Foreseeing from small pieces where a 2-RDM bound needs help: 8 electrons in 7 orbitals of [O=CH···H···AlH₂]⁻ with H1 1.11 Å from C and 2.84 Å from Al

The reacting complex [O=CH···H···AlH₂]⁻, with H1 1.11 Å from C and 2.84 Å from Al, in a straight line. It lies in the xy plane. Bond lengths in Å: Al–H7 1.55. We keep 8 electrons in 7 localized RHF/6-31G orbitals, and freeze the other 24. Filled in the mean field: 1 = σ(Al–H7), 2 = sp(Al), 3 = p(O), 4 = σ(H1–C). Empty: 5 = pz(Al), 6 = σ*(Al–H7), 7 = σ*(H1–C).

H = Σ h_pq E_pq + ½ Σ (pq|rs)(E_pq E_rs − δ_qr E_ps), where E_pq = a_p†a_q + b_p†b_q, and a and b annihilate up and down electrons. Our bounds are for this finite model, defined by these rounded integrals, with h_pq = h_qp, (pq|rs) = (qp|rs) = (rs|pq) and all others zero. Repulsion integrals under 4 were replaced by their mean field. All energies are in millihartree.
h11 = −1727, h22 = −1572, h33 = −2216, h44 = −2567, h55 = −1312, h66 = −1169, h77 = −1640, h12 = −93, h13 = −1, h14 = 2, h16 = 53, h17 = 35, h23 = 23, h24 = −15, h26 = −63, h27 = −92, h34 = −83, h37 = 19, h46 = −9, h47 = 20, h67 = 35
(11|11) = 534, (11|22) = 235, (11|33) = 101, (11|44) = 129, (11|55) = 271, (11|66) = 447, (11|77) = 140, (22|22) = 341, (22|33) = 140, (22|44) = 217, (22|55) = 280, (22|66) = 259, (22|77) = 235, (33|33) = 758, (33|44) = 309, (33|55) = 110, (33|66) = 106, (33|77) = 308, (44|44) = 707, (44|55) = 153, (44|66) = 144, (44|77) = 635, (55|55) = 312, (55|66) = 278, (55|77) = 166, (66|66) = 415, (66|77) = 157, (77|77) = 631
(12|12) = 8, (15|15) = 16, (16|16) = 112, (24|24) = 4, (25|25) = 44, (26|26) = 25, (27|27) = 15, (34|34) = 4, (37|37) = 17, (47|47) = 155, (56|56) = 21
(11|12) = 12, (11|14) = 4, (11|16) = −120, (11|17) = 7, (11|26) = 43, (11|27) = −22, (11|37) = −5, (11|47) = 14, (11|67) = −6, (22|12) = 10, (22|16) = 25, (22|17) = −5, (22|24) = 7, (22|27) = −18, (22|34) = −5, (22|37) = −12, (22|47) = 33, (33|16) = 4, (33|17) = −5, (33|24) = −8, (33|27) = 25, (33|34) = 17, (33|37) = 68, (33|47) = −48, (44|16) = 10, (44|17) = −12, (44|23) = −6, (44|24) = −15, (44|26) = −8, (44|27) = 62, (44|34) = −10, (44|37) = −36, (44|46) = 9, (44|47) = −17, (55|12) = 13, (55|16) = 23, (55|26) = 13, (55|27) = −24, (55|37) = −7, (55|47) = 19, (66|12) = 9, (66|16) = −89, (66|17) = 5, (66|26) = 28, (66|27) = −23, (66|37) = −6, (66|47) = 17, (66|67) = −4, (77|16) = 12, (77|17) = −12, (77|23) = −7, (77|24) = −5, (77|26) = −7, (77|27) = 59, (77|34) = −12, (77|37) = −37, (77|46) = 7, (77|47) = 29
(12|16) = 8, (12|26) = 11, (15|25) = 14, (15|56) = 17, (16|26) = −9, (24|47) = 21, (25|56) = 16, (25|57) = −8, (26|67) = −5, (27|37) = −4, (34|47) = −17, (37|47) = −12

We want to raise a lower bound on the energy E of the lowest singlet. In a large molecule, trying every condition would be too slow. Can small pieces of it, as in the method of increments, tell us which to add? The variational 2-RDM (two-electron reduced density matrix) lower bound, or bootstrap, is a semidefinite program. Its unknowns are the one- and two-body moments (expectation values), and it minimizes ⟨H⟩ under conditions that the true state meets. The moments that it finds, the minimizer, need not be those of any state. They can be taken real, and averaged over spin rotations and the changes of orbitals' signs that leave H unchanged. We start with the sum rules ⟨N⟩ = 8, ⟨E_pq N⟩ = 8⟨E_pq⟩ and ⟨S²⟩ = 0, and with ⟨O†O⟩ ≥ 0 for every O that removes two electrons (the P condition), adds two (Q) or moves one (G). At each step we try several further conditions, and keep the cheapest that gains at least nine tenths as much as the best.

For orbital 1, say, n1 = E11, m1 = 2 − n1, S1 is its spin, and z1, s1 and d1 project on zero, single and double occupation. A configuration lists the number of electrons in each orbital. The upper bound comes from a trial state, here the lowest singlet eigenvector, at −9365.637. Its main configurations, with their weights rounded down, are 2222000 95.2%, 2022200 2.8%, 0222020 0.93%, 2220002 0.68%, 1122020 0.06%, 2022020 0.04%. Numbers are computed in floating point unless they are called proved. Proved bounds are rounded outwards. Unproved energies and gains can be off by 1 in their last digit, as we round them so that they add up. Working uses the printed numbers, an expectation value given without working uses the unrounded moments, and a 0 may be a small number rounded.

We group each empty orbital with the filled one with which it has the largest exchange integral (pq|pq), which gives {1,6}, {2,5}, {3} and {4,7}. A piece is a few of these groups, with the other orbitals frozen at their mean-field occupations. P, Q and G are exact for two electrons or two holes, so the error starts with pairs of groups. We compare them with the lowest singlet of each such piece that has two to four empty orbitals.
piece | filled orbitals | largest integral that excites both | gap
{1,2,5,6} | σ(Al–H7) and sp(Al) | (15|25) = 14 | 1.173
{1,4,6,7} | σ(Al–H7) and σ(H1–C) | none | 0.001
{2,4,5,7} | sp(Al) and σ(H1–C) | none | 0.247
If these errors simply added, the whole bound's would be 1.421.

Step 1. P, Q and G give −9367.675, which leaves a gap of 2.038. We show a few of the moments, rounded, in units of 10⁻⁴. We mostly pick ones that differ a lot from the trial state's, or that a test below depends on.
moment | meaning | trial state | minimizer
m1m2 | holes in σ(Al–H7) times holes in sp(Al) | 21 | 312
m1n5 | holes in σ(Al–H7) times electrons in pz(Al) | 23 | 305
m1n6 | holes in σ(Al–H7) times electrons in σ*(Al–H7) | 404 | 479
m2n7 | holes in sp(Al) times electrons in σ*(H1–C) | 13 | 200
n5n7 | electrons in pz(Al) times electrons in σ*(H1–C) | 10 | 200
E52² | a pair from sp(Al) to pz(Al) | −3337 | −3494
E61² | a pair from σ(Al–H7) to σ*(Al–H7) | −1961 | −2113
Against the trial state, the minimizer changes the terms of H that move no electrons by +3.21. Among the others, it saves most on moving a pair from σ(Al–H7) to σ*(Al–H7) (−1.70), then a pair from sp(Al) to pz(Al) (−0.69).
With K = n5 + n6 + n7 electrons excited, ⟨K(K − 1)⟩/⟨K⟩ would be 1 for double excitations alone. It is 1.05 in the trial state and 1.84 in the minimizer, whose excitations come in larger bunches.

To find the numbered tests, we scan thousands of simple inequalities at the minimizer, and pick a few that it breaks, favouring short ones with a large estimated gain.

(1) An odd number of electrons in σ(Al–H7), pz(Al) and σ*(Al–H7) leaves a net spin. With Y = m1 − n5 − n6 + 1 and T = S1 + S5 + S6, Y + 2Tz is odd, so its square is at least 1, and averaging over rotations gives 3Y² + 4T² ≥ 3.
⟨Y²⟩ = ⟨1 + 3 m1 − n5 − n6 + 2 z1 + 2 d5 + 2 d6 − 2 m1n5 − 2 m1n6 + 2 n5n6⟩ = 10000 + 3(244) − 721 − 252 + 2(119) + 2(344) + 2(124) − 2(305) − 2(479) + 2(199) = 9763
⟨T²⟩ = ⟨¾ s1 + ¾ s5 + ¾ s6 + 2 S1·S5 + 2 S1·S6 + 2 S5·S6⟩ = ¾(5) + ¾(34) + ¾(3) + 2(0) + 2(0) + 2(0) = 31.5
⟨3Y² + 4T² − 3⟩ = 3(9763) + 4(31.5) − 30000 = −585, which is impossible. The trial state gives 1.7.

Erdahl's T2 condition is ⟨O†O + OO†⟩ ≥ 0 for any sum O of products of a creator followed by two annihilators. The three-body terms cancel.
(2) This tests the amplitude for moving a pair from σ(Al–H7) to sp(Al) with the T2 operators u = E26a1, v = E12a6 and w = E16a2, writing (u,v) for ⟨u†v + vu†⟩.
(u,u) = ⟨m1 − ½ m1m2 − ½ m1n6 + ½ m2n6 − 2 S2·S6⟩ = 244 − ½(312) − ½(479) + ½(223) − 2(−3) = −34, which is already impossible
(v,v) = ⟨m2 − ½ m1m2 + ½ m1n6 − ½ m2n6 − 2 S1·S2⟩ = 729 − ½(312) + ½(479) − ½(223) − 2(−5) = 711
(w,w) = ⟨m2 − ½ m1m2 + ½ m1n6 − ½ m2n6 − 2 S1·S6⟩ = 729 − ½(312) + ½(479) − ½(223) − 2(0) = 701
(u,v) = ⟨−½ E21²⟩ = −½(142) = −71
(u,w) = ⟨−½ E21²⟩ = −½(142) = −71
(v,w) = ⟨−½ m2 + ¼ m1m2 − ¼ m1n6 + ¼ m2n6 + S1·S2 + S1·S6 − S2·S6⟩ = −½(729) + ¼(312) − ¼(479) + ¼(223) + (−5) + 0 − (−3) = −352.5
For O = 5u + v + w, (O,O) = 25(−34) + 711 + 701 + 10(−71) + 10(−71) + 2(−352.5) = −1563, which is impossible. The trial state gives 463.

T1 is like T2, but for products of three annihilators. Braces limit O to some orbitals. Doublet or quartet limits O to that spin. We can ask that a few orbitals have a positive reduced density matrix, with only the electron numbers and spins that the other orbitals can complete. Its higher moments are new unknowns, shared with any other condition on those orbitals.
A condition's cost is its number of Lagrange multipliers: one for an equation or inequality, and r(r + 1)/2 for each spin block with r rows, which makes 3724 for P, Q and G. Its gain is the rise in the bound when we add it and solve again. Its gain in its piece is defined in the same way, for the piece made of its own orbitals, with the conditions kept so far that lie there.
condition | cost | gain in its piece | gain
T1 on {1,2,5,6} | 220 | 1.115 | 1.429
T1 on {2,4,5,7} | 220 | 0.243 | 0.401
quartet T2 on {1,2,5,6} | 300 | 1.115 | 1.236
quartet T2 on {1,4,6,7} | 300 | 0.000 | 0.039
quartet T2 on {2,4,5,7} | 300 | 0.243 | 0.405
density matrix of {1,4,6,7} | 902 | 0.001 | 0.124
We keep T1 on {1,2,5,6}, and the gap falls to 0.609.

Step 2.
moment | meaning | trial state | minimizer
m1m4 | holes in σ(Al–H7) times holes in σ(H1–C) | 3 | 118
m1n6 | holes in σ(Al–H7) times electrons in σ*(Al–H7) | 404 | 425
m4n5 | holes in σ(H1–C) times electrons in pz(Al) | 14 | 224
n5n7 | electrons in pz(Al) times electrons in σ*(H1–C) | 10 | 227
E61² | a pair from σ(Al–H7) to σ*(Al–H7) | −1961 | −2009
⟨K(K − 1)⟩/⟨K⟩ is 1.83, against 1.05 in the trial state.

The negative eigenvalues of the whole T1 matrix, over spin orbitals, add up to −653 in those units, with most weight on products of the orbitals 457 (15%), 126 (14%), 167 (13%) and 245 (13%). Those of T2 add up to −2855, led by 5†27 (5%), 5†25 (5%), 2†45 (5%) and 2†47 (4%).

(3) An odd number of electrons in σ(Al–H7), σ(H1–C) and σ*(Al–H7) leaves a net spin. With Y = m1 − m4 − n6 + 1 and T = S1 − S4 + S6, Y + 2Tz is odd, so 3Y² + 4T² ≥ 3.
⟨Y²⟩ = ⟨1 + 3 m1 − m4 − n6 + 2 z1 + 2 z4 + 2 d6 − 2 m1m4 − 2 m1n6 + 2 m4n6⟩ = 10000 + 3(221) − 155 − 227 + 2(106) + 2(74) + 2(111) − 2(118) − 2(425) + 2(72) = 9921
⟨T²⟩ = ⟨¾ s1 + ¾ s4 + ¾ s6 − 2 S1·S4 + 2 S1·S6 − 2 S4·S6⟩ = ¾(9) + ¾(8) + ¾(4) − 2(1) + 2(0) − 2(0) = 13.75
⟨3Y² + 4T² − 3⟩ = 3(9921) + 4(13.75) − 30000 = −182, which is impossible. The trial state gives 61.

T2′ extends T2 by letting each of its two squares add its own single annihilators, on any of the same orbitals, to O.
(4) This tests the amplitude for moving an electron from σ(Al–H7) to σ*(H1–C) with the T2′ operators u = E17a4 and v = m2a4.
(u,u) = ⟨m4 − ½ m1m4 + ½ m1n7 − ½ m4n7 − 2 S1·S7⟩ = 155 − ½(118) + ½(114) − ½(303) − 2(0) = 1.5
(v,v) = ⟨m2 + 2 z2⟩ = 629 + 2(304) = 1237
(u,v) = ⟨E71m2⟩ = −238
For O = 8u + v, (O,O) = 64(1.5) + 1237 + 16(−238) = −2475, which is impossible. The trial state gives 1203.

condition | cost | gain in its piece | gain
T1 on {1,4,6,7} | 220 | 0.000 | 0.018
T1 on {2,4,5,7} | 220 | 0.243 | 0.116
quartet T2 on {1,2,5,6} | 300 | 0.000 | 0.024
quartet T2 on {1,4,6,7} | 300 | 0.000 | 0.043
quartet T2 on {2,4,5,7} | 300 | 0.243 | 0.129
T1 on {1,2,3,5,6} | 875 | 0.001 | 0.004
quartet T2 on {1,2,3,5,6} | 1275 | 0.001 | 0.026
T2′ on {1,2,5,6} | 2928 | 0.058 | 0.146
The last addition has cut the gain of quartet T2 on {1,2,5,6} from 1.236 to 0.024. We keep T2′ on {1,2,5,6}, and the gap falls to 0.463.

Step 3.
moment | meaning | trial state | minimizer
m1m4 | holes in σ(Al–H7) times holes in σ(H1–C) | 3 | 70
m4n5 | holes in σ(H1–C) times electrons in pz(Al) | 14 | 194
n5n7 | electrons in pz(Al) times electrons in σ*(H1–C) | 10 | 195
E52² | a pair from sp(Al) to pz(Al) | −3337 | −3414
E71m2 | an electron from σ(Al–H7) to σ*(H1–C), times holes in sp(Al) | −10 | −173
⟨K(K − 1)⟩/⟨K⟩ is 1.54, against 1.05 in the trial state.

(5) This tests the amplitude for moving an electron from σ(Al–H7) to σ*(H1–C) with the T2′ operators u = E17a4, v = E17a2 and w = m2a4.
(u,u) = ⟨m4 − ½ m1m4 + ½ m1n7 − ½ m4n7 − 2 S1·S7⟩ = 154 − ½(70) + ½(71) − ½(301) − 2(0) = 4
(v,v) = ⟨m2 − ½ m1m2 + ½ m1n7 − ½ m2n7 − 2 S1·S7⟩ = 631 − ½(39) + ½(71) − ½(177) − 2(0) = 558.5
(w,w) = ⟨m2 + 2 z2⟩ = 631 + 2(308) = 1247
(u,v) = ⟨−E42 + ½ E42m1 + ½ E42n7⟩ = −40 + ½(6) + ½(8) = −33
(u,w) = ⟨E71m2⟩ = −173
(v,w) = ⟨½ E71E24⟩ = ½(−21) = −10.5
For O = 11u + v + w, (O,O) = 121(4) + 558.5 + 1247 + 22(−33) + 22(−173) + 2(−10.5) = −2263.5, which is impossible. The trial state gives 1158.

From here on, if no candidate gains much, we also try T2′ on one or two pieces of three groups, which we pick by an estimate on the whole molecule.
condition | cost | gain in its piece | gain
T1 on {1,4,6,7} | 220 | 0.000 | 0.008
quartet T2 on {2,4,5,7} | 300 | 0.243 | 0.100
T1 on {1,2,3,5,6} | 875 | 0.000 | 0.001
density matrix of {1,2,5,6} | 902 | 0.000 | 0.038
quartet T2 on {2,3,4,5,7} | 1275 | 0.230 | 0.143
T2′ on {2,4,5,7} | 2928 | 0.247 | 0.148
We keep quartet T2 on {2,3,4,5,7}, and the gap falls to 0.320.

Step 4.
moment | meaning | trial state | minimizer
m1m4 | holes in σ(Al–H7) times holes in σ(H1–C) | 3 | 71
m4n6 | holes in σ(H1–C) times electrons in σ*(Al–H7) | 3 | 80
n6n7 | electrons in σ*(Al–H7) times electrons in σ*(H1–C) | 3 | 83
E52² | a pair from sp(Al) to pz(Al) | −3337 | −3404
E71n5 | an electron from σ(Al–H7) to σ*(H1–C), times electrons in pz(Al) | −9 | −169
Against the trial state, the minimizer changes the terms of H that move no electrons by +0.83. Among the others, it saves most on moving a pair from sp(Al) to pz(Al) (−0.29), then an electron from σ(Al–H7) to σ*(H1–C) (−0.21), then a pair from σ(Al–H7) to σ*(Al–H7) (−0.17).
⟨K(K − 1)⟩/⟨K⟩ is 1.35, against 1.05 in the trial state.

The negative eigenvalues of T1 add up to −216, led by 126 (21%), 457 (20%), 125 (6%) and 467 (6%). Those of T2 add up to −1097, led by 2†47 (5%), 7†27 (4%), 1†12 (4%) and 1†47 (4%).

(6) This tests the amplitude for moving an electron from σ(Al–H7) to σ*(H1–C) with the T2 operators u = E17a4 and v = n5a4.
(u,u) = ⟨m4 − ½ m1m4 + ½ m1n7 − ½ m4n7 − 2 S1·S7⟩ = 151 − ½(71) + ½(72) − ½(296) − 2(0) = 3.5
(v,v) = ⟨n5 + 2 d5⟩ = 613 + 2(306) = 1225
(u,v) = ⟨E71n5⟩ = −169
For O = 11u + v, (O,O) = 121(3.5) + 1225 + 22(−169) = −2069.5, which is impossible. The trial state gives 1295.

condition | cost | gain in its piece | gain
T1 on {2,3,4,5,7} | 875 | 0.002 | 0.069
density matrix of {2,4,5,7} | 902 | 0.247 | 0.066
T1 on {1,2,4,5,6,7} | 2695 | 0.403 | 0.179
T2′ on {1,4,6,7} | 2928 | 0.001 | 0.049
T2′ on {2,4,5,7} | 2928 | 0.247 | 0.023
T2′ on {1,3,4,6,7} | 10455 | 0.001 | 0.080
We keep T1 on {1,2,4,5,6,7}, and the gap falls to 0.141.

At three of the four steps, a condition with the largest gain in its piece also gained most in the whole. But at one of those steps it shared that largest gain with one that did worse in the whole. These four additions cost 7118. Leaving out each addition in turn would lose 0.000, 0.067, 0.037 and 0.179. So T1 on {1,2,5,6} could now be dropped. For comparison, P, Q and G would leave 0.138 with all of T1 at a cost of 6958, or 0.003 with all of T2′ at a cost of 74781.

For the conditions that we kept, the Lagrange multipliers write H as a constant plus terms with nonnegative expectation values (a sum-of-squares certificate, too long to print). Rounding them and the trial state, checking in exact arithmetic and rounding the result outwards proves −9365.778 ≤ E ≤ −9365.637.
Evaluating the certificate in the trial state shows where the remaining gap is, rounded so as to add up: 0.010 in P, 0.020 in Q, 0.041 in G, 0.011 in T2′ on {1,2,5,6}, 0.013 in quartet T2 on {2,3,4,5,7} and 0.046 in T1 on {1,2,4,5,6,7}. The other condition has under 0.001.